Cutting planes from counting electrons and coupling spins: 11 electrons in 8 orbitals of the radical [O]OS with its O2–S bond stretched to 2.90 Å

The radical HO₂S (SMILES [O]OS, with its heavy atoms numbered from the left), with its O2–S bond stretched from 1.67 to 2.90 Å. It lies in the xy plane. Bond lengths in Å: O1–O2 1.29; S–H 1.34. We keep 11 electrons in 8 delocalized ROHF/def2-SVP orbitals of the doublet, named by their main parts, and freeze the other 22. Filled in the mean field: 1 = s(O2), 2 = σ(S–H), 3 = p(O1) − σ(O2–S), 4 = πz(O1–O2), 5 = p(O1) + σ(O2–S). Half filled: 6 = πz*(O1–O2). Empty: 7 = σ*(O2–S), 8 = σ*(S–H).

H = Σ h_pq E_pq + ½ Σ (pq|rs)(E_pq E_rs − δ_qr E_ps), where E_pq = a_p†a_q + b_p†b_q, and a and b annihilate up and down electrons. Our bounds are for this finite model, defined by these rounded integrals, with h_pq = h_qp, (pq|rs) = (qp|rs) = (rs|pq) and all others zero. Repulsion integrals under 10 were replaced by their mean field. All energies are in millihartree.
h11 = −5586, h22 = −3023, h33 = −4652, h44 = −5090, h55 = −3867, h66 = −4395, h77 = −3640, h88 = −2229, h12 = 39, h15 = 100, h17 = −182, h23 = 100, h25 = −84, h28 = −23, h35 = 217, h37 = 421, h46 = 260, h57 = −1026
(11|11) = 846, (11|22) = 186, (11|33) = 453, (11|44) = 674, (11|55) = 429, (11|66) = 407, (11|77) = 411, (11|88) = 178, (22|22) = 635, (22|33) = 150, (22|44) = 166, (22|55) = 254, (22|66) = 138, (22|77) = 303, (22|88) = 547, (33|33) = 599, (33|44) = 495, (33|55) = 400, (33|66) = 588, (33|77) = 333, (33|88) = 147, (44|44) = 680, (44|55) = 404, (44|66) = 494, (44|77) = 374, (44|88) = 161, (55|55) = 371, (55|66) = 377, (55|77) = 362, (55|88) = 244, (66|66) = 718, (66|77) = 304, (66|88) = 136, (77|77) = 384, (77|88) = 291, (88|88) = 531
(13|13) = 39, (14|14) = 109, (15|15) = 56, (16|16) = 30, (17|17) = 51, (25|25) = 12, (27|27) = 15, (28|28) = 130, (34|34) = 16, (35|35) = 121, (36|36) = 24, (37|37) = 79, (45|45) = 12, (46|46) = 128, (47|47) = 12, (56|56) = 12, (57|57) = 168, (78|78) = 12
(11|12) = −15, (11|15) = −43, (11|17) = 37, (11|23) = −20, (11|25) = 25, (11|35) = −130, (11|37) = −146, (11|46) = −168, (11|57) = 201, (22|15) = 17, (22|23) = 27, (22|25) = −12, (22|28) = −40, (22|35) = −31, (22|46) = −17, (22|57) = −112, (33|15) = −12, (33|17) = 16, (33|23) = −23, (33|35) = 83, (33|37) = 18, (33|46) = 48, (33|57) = 183, (44|12) = −12, (44|15) = −28, (44|17) = 27, (44|23) = −21, (44|25) = 18, (44|35) = −61, (44|37) = −94, (44|46) = −110, (44|57) = 192, (55|17) = 10, (55|25) = 10, (55|28) = 31, (55|35) = −13, (55|37) = −25, (55|46) = −22, (55|57) = 64, (66|15) = −11, (66|17) = 14, (66|23) = −22, (66|35) = 120, (66|37) = 50, (66|46) = 113, (66|57) = 171, (77|13) = −11, (77|17) = 16, (77|28) = 46, (77|35) = −46, (77|37) = −41, (77|46) = −45, (77|57) = 14, (88|15) = 16, (88|23) = 22, (88|25) = −11, (88|28) = −58, (88|35) = −28, (88|46) = −15, (88|57) = −106
(13|15) = −44, (13|17) = −42, (14|16) = −56, (15|17) = 46, (15|46) = 11, (15|57) = −24, (17|57) = 12, (23|57) = −16, (25|27) = −12, (27|78) = 12, (28|57) = −29, (34|56) = 12, (35|37) = 91, (35|46) = 101, (36|45) = 10, (36|56) = 12, (37|46) = 81, (37|57) = −36, (45|47) = 11, (46|57) = −16, (58|78) = −10

How far can a lower bound on the energy E of the lowest doublet be raised by linear inequalities that can be derived by hand, with no new matrix conditions? The variational 2-RDM (two-electron reduced density matrix) lower bound, or bootstrap, is a semidefinite program. Its unknowns are the one- and two-body moments (expectation values), and it minimizes ⟨H⟩ under conditions that the true state meets. The moments that it finds, the minimizer, need not be those of any state. They can be taken real, and averaged over spin rotations and the changes of orbitals' signs that leave H unchanged. For an open shell, averaging over rotations makes the program smaller but the bound weaker. We start with the sum rules ⟨N⟩ = 11, ⟨E_pq N⟩ = 11⟨E_pq⟩ and ⟨S²⟩ = ¾, and with ⟨O†O⟩ ≥ 0 for every O that removes two electrons (the P condition), adds two (Q) or moves one (G). At each step we try several further conditions, and keep the cheapest that gains at least two thirds as much as the best.

For orbital 1, say, n1 = E11, m1 = 2 − n1, q1 = n1 − 1, S1 is its spin, and z1, s1 and d1 project on zero, single and double occupation. A configuration lists the number of electrons in each orbital. The upper bound comes from a trial state, here the lowest doublet eigenvector, at −28345.928. Its main configurations, with their weights rounded down, are 22222100 52.8%, 22220120 26.2%, 22112210 7.5%, 22111220 2.6%, 22210220 2.5%, 22212200 2.5%. Numbers are computed in floating point unless they are called proved. Proved bounds are rounded outwards. Unproved energies and gains can be off by 1 in their last digit, as we round them so that they add up. Working uses the printed numbers, an expectation value given without working uses the unrounded moments, and a 0 may be a small number rounded.

Step 1. P, Q and G give −28352.749, which leaves a gap of 6.821. We show a few of the moments, rounded, in units of 10⁻⁴. We mostly pick ones that differ a lot from the trial state's, or that a test below depends on.
moment | meaning | trial state | minimizer
q6 | excess electrons in πz*(O1–O2) | 1628 | 1560
z5 | orbital 5 empty | 2904 | 2838
S5·S6 | spin correlation of orbital 5 and πz*(O1–O2) | 51 | 1144
S6·S7 | spin correlation of πz*(O1–O2) and σ*(O2–S) | −99 | −1336
E64 | an electron from πz(O1–O2) to πz*(O1–O2) | 2438 | 2481
E75 | an electron from orbital 5 to σ*(O2–S) | 9 | 48
E76² | a pair from πz*(O1–O2) to σ*(O2–S) | 19 | 1593
Against the trial state, the minimizer changes the terms of H that move no electrons by +9.20. Among the others, it saves most on moving an electron from πz(O1–O2) to πz*(O1–O2) (−8.50), then an electron from orbital 5 to σ*(O2–S) (−4.72), then two electrons from orbital 3 to orbital 5 and σ*(O2–S) (−3.09).

To find the numbered tests, we scan thousands of simple inequalities at the minimizer, and pick a few that it breaks, favouring short ones with a large estimated gain.

(1) An orbital that is empty or doubly occupied acts as a spin ½ (Anderson's pseudospin), which adding a pair flips. W = ¼[(n6 − 1)(n7 − 1) + (E67² + E76²)] is a product of the pseudospins of πz*(O1–O2) and σ*(O2–S). It is ¼ or −¾ if neither is singly occupied, and otherwise 0. So W ≤ ¼(1 − s6).
⟨¼(1 − s6) − W⟩ = ⟨¼ + ¼ q6 − ¼ s6 − ¼ q6n7 − ½ E76²⟩ = 2500 + ¼(1560) − ¼(8056) − ¼(1656) − ½(1593) = −334.5, which is impossible. The trial state gives 325. Mixing in 334.5/659.5 ≈ 51% of the trial state would repair it, so alone it can close at most that much of the gap.

(2) An odd number of electrons in orbital 5, πz*(O1–O2) and σ*(O2–S) leaves a net spin. With Y = 2 m4 + m5 − q6 − n7 and T = S5 − S6 − S7, Y + 2Tz is odd, so its square is at least 1, and averaging over rotations gives 3Y² + 4T² ≥ 3.
⟨Y²⟩ = ⟨1 + 4 m4 + m5 + n7 + 8 z4 + 2 z5 − s6 + 2 d7 + 4 m4m5 − 4 m4q6 − 4 m4n7 − 2 m5q6 − 2 m5n7 + 2 q6n7⟩ = 10000 + 4(1662) + 6674 + 8037 + 8(40) + 2(2838) − 8056 + 2(3167) + 4(834) − 4(1514) − 4(2135) − 2(1029) − 2(12274) + 2(1656) = 1079
⟨T²⟩ = ⟨¾ s5 + ¾ s6 + ¾ s7 − 2 S5·S6 − 2 S5·S7 + 2 S6·S7⟩ = ¾(999) + ¾(8056) + ¾(1703) − 2(1144) − 2(−211) + 2(−1336) = 3530.5
⟨3Y² + 4T² − 3⟩ = 3(1079) + 4(3530.5) − 30000 = −12641, which is impossible. The trial state gives 3113. So alone it can close at most 12641/15754 ≈ 80% of the gap.

(3) The spin of πz*(O1–O2) can couple to orbital 5 only while that holds one electron, and S5·S6 is −¾ in a singlet and ¼ in a triplet. So S5·S6 ≤ ¼ s5.
⟨¼ s5 − S5·S6⟩ = ¼(999) − 1144 ≈ −894, which is impossible. The trial state gives 97.

A condition's cost is its number of Lagrange multipliers: one for an equation or inequality, and r(r + 1)/2 for each spin block with r rows, which makes 6304 for P, Q and G. Its gain is the rise in the bound when we add it and solve again.
condition | cost | gain
(1) alone | 1 | 0.303
(2) alone | 1 | 0.634
(3) alone | 1 | 0.741
(1) for every choice of orbitals | 56 | 0.303
(3) for every choice of orbitals | 56 | 0.757
We keep (3) alone, and the gap falls to 6.080.

Step 2.
moment | meaning | trial state | minimizer
m5n8 | holes in orbital 5 times electrons in σ*(S–H) | 115 | 294
S2·S3 | spin correlation of σ(S–H) and orbital 3 | −1 | −43
S6·S7 | spin correlation of πz*(O1–O2) and σ*(O2–S) | −99 | −843
E64 | an electron from πz(O1–O2) to πz*(O1–O2) | 2438 | 2545
E65² | a pair from orbital 5 to πz*(O1–O2) | −19 | −1079

(4) The spin of σ(S–H) can't pair fully with orbitals 3 and 5 at once. They have spin j ≤ 1, and its product with a spin ½ is at least −(j + 1)/2. So S2·(S3 + S5) ≥ −s2.
⟨s2 + S2·S3 + S2·S5⟩ = 18 + (−43) + (−21) = −46, which is impossible. The trial state gives 6.4.

(5) W = ¼[(n5 − 1)(n6 − 1) − (E56² + E65²)] is a product of the pseudospins of orbital 5 and πz*(O1–O2). It is ¼ or −¾ if neither is singly occupied, and otherwise 0. So W ≤ ¼(1 − s6).
⟨¼(1 − s6) − W⟩ = ⟨¼ − ¼ q6 − ¼ s6 + ¼ m5q6 + ½ E65²⟩ = 2500 − ¼(1502) − ¼(8108) + ¼(742) + ½(−1079) = −256.5, which is impossible. The trial state gives 205. So alone it can close at most 256.5/461.5 ≈ 56% of the gap.

(6) An odd number of electrons in σ(S–H), orbital 5 and σ*(S–H) leaves a net spin. With Y = m2 + m5 − n8 − 1 and T = S2 + S5 + S8, Y + 2Tz is odd, so 3Y² + 4T² ≥ 3.
⟨Y²⟩ = ⟨1 − m2 − m5 + 3 n8 + 2 z2 + 2 z5 + 2 d8 + 2 m2m5 − 2 m2n8 − 2 m5n8⟩ = 10000 − 216 − 6626 + 3(215) + 2(99) + 2(2680) + 2(104) + 2(184) − 2(415) − 2(294) = 8519
⟨T²⟩ = ⟨¾ s2 + ¾ s5 + ¾ s8 + 2 S2·S5 + 2 S2·S8 + 2 S5·S8⟩ = ¾(18) + ¾(1266) + ¾(7) + 2(−21) + 2(−4) + 2(−21) ≈ 876
⟨3Y² + 4T² − 3⟩ = 3(8519) + 4(876) − 30000 = −939, which is impossible. The trial state gives 3.

condition | cost | gain
(4) alone | 1 | 0.062
(5) alone | 1 | 0.191
(6) alone | 1 | 0.099
(2) alone | 1 | 0.018
(1) alone | 1 | 0.341
(5) for every choice of orbitals | 56 | 0.191
(6) for every choice of orbitals | 56 | 0.149
(4) for every choice of orbitals | 168 | 0.114
The last addition has cut the gain of (2) from 0.634 to 0.018. We keep (1) alone, and the gap falls to 5.739.

Step 3.
moment | meaning | trial state | minimizer
n7n8 | electrons in σ*(O2–S) times electrons in σ*(S–H) | 137 | 341
S2·S3 | spin correlation of σ(S–H) and orbital 3 | −1 | −40
S5·S6 | spin correlation of orbital 5 and πz*(O1–O2) | 51 | 375
S6·S7 | spin correlation of πz*(O1–O2) and σ*(O2–S) | −99 | −954
E75 | an electron from orbital 5 to σ*(O2–S) | 9 | 44

(7) The spin of σ(S–H) can't pair fully with orbital 3 and σ*(S–H) at once. They have spin j ≤ 1. So S2·(S3 + S8) ≥ −s2.
⟨s2 + S2·S3 + S2·S8⟩ = 15 + (−40) + (−4) = −29, which is impossible. The trial state gives 8.4. So alone it can close at most 29/37.4 ≈ 78% of the gap.

(8) An odd number of electrons in σ(S–H), σ*(O2–S) and σ*(S–H) leaves a net spin. With Y = m2 + n7 − n8 − 1 and T = S2 − S7 + S8, Y + 2Tz is odd, so 3Y² + 4T² ≥ 3.
⟨Y²⟩ = ⟨1 − m2 − n7 + 3 n8 + 2 z2 + 2 d7 + 2 d8 + 2 m2n7 − 2 m2n8 − 2 n7n8⟩ = 10000 − 216 − 7920 + 3(215) + 2(100) + 2(3153) + 2(104) + 2(208) − 2(416) − 2(341) = 8125
⟨T²⟩ = ⟨¾ s2 + ¾ s7 + ¾ s8 − 2 S2·S7 + 2 S2·S8 − 2 S7·S8⟩ = ¾(15) + ¾(1614) + ¾(7) − 2(10) + 2(−4) − 2(−3) = 1205
⟨3Y² + 4T² − 3⟩ = 3(8125) + 4(1205) − 30000 = −805, which is impossible. The trial state gives 107.

(9) W = 3 S2·S3 + S2·S5 vanishes unless σ(S–H) has an unpaired electron. If only orbital 3 has one too, W ≥ −9/4, and if only 5 has, W ≥ −¾. If both have, W is 1 in the quartet and −1 ± ½√7 in the doublets. So, rounding down, W ≥ −(19/8) s2.
⟨(19/8) s2 + 3 S2·S3 + S2·S5⟩ = (19/8)(15) + 3(−40) + (−17) ≈ −101, which is impossible. The trial state gives 21.9. So alone it can close at most 101/122.9 ≈ 82% of the gap.

condition | cost | gain
(7) alone | 1 | 0.046
(8) alone | 1 | 0.100
(9) alone | 1 | 0.063
(5) alone | 1 | 0.039
(7), (8) and (9) | 3 | 0.156
(5) for every choice of orbitals | 56 | 0.039
(7) for every choice of orbitals | 168 | 0.109
(8) for every choice of orbitals | 168 | 0.100
(9) for every choice of orbitals | 336 | 0.097
We keep (7), (8) and (9), and the gap falls to 5.583.

In one more step we solve with 4 conditions, but the one that we would keep narrows the gap by under 1%. We stop without it.

Erdahl's T1 condition is ⟨O†O + OO†⟩ ≥ 0 for any sum O of products of three annihilators. The three-body terms cancel. T2 is like T1, but for products of a creator followed by two annihilators. T2′ extends T2 by letting each of its two squares add its own single annihilators, on any of the same orbitals, to O.
These three additions cost 5, and close 18% of the gap. Leaving out each addition in turn would lose 0.761, 0.416 and 0.156. For comparison, P, Q and G would leave 3.053 with all of T1 at a cost of 15792, or 0.130 with all of T2′ at a cost of 164856. On top of all of T2′, our inequalities would add next to nothing.

For the member of the multiplet with Sz = S, which S₊ annihilates, instead of the average over rotations, P, Q and G alone would cost 18200 and leave an energy gap of 2.699.

For the conditions that we kept, the Lagrange multipliers write H as a constant plus terms with nonnegative expectation values (a sum-of-squares certificate, too long to print). Rounding them and the trial state, checking in exact arithmetic and rounding the result outwards proves −28351.512 ≤ E ≤ −28345.928.
Evaluating the certificate in the trial state shows where the remaining gap is, rounded so as to add up: 0.111 in P, 1.532 in Q, 3.190 in G, 0.103 in (3), 0.602 in (1) and 0.045 in (7), (8) and (9).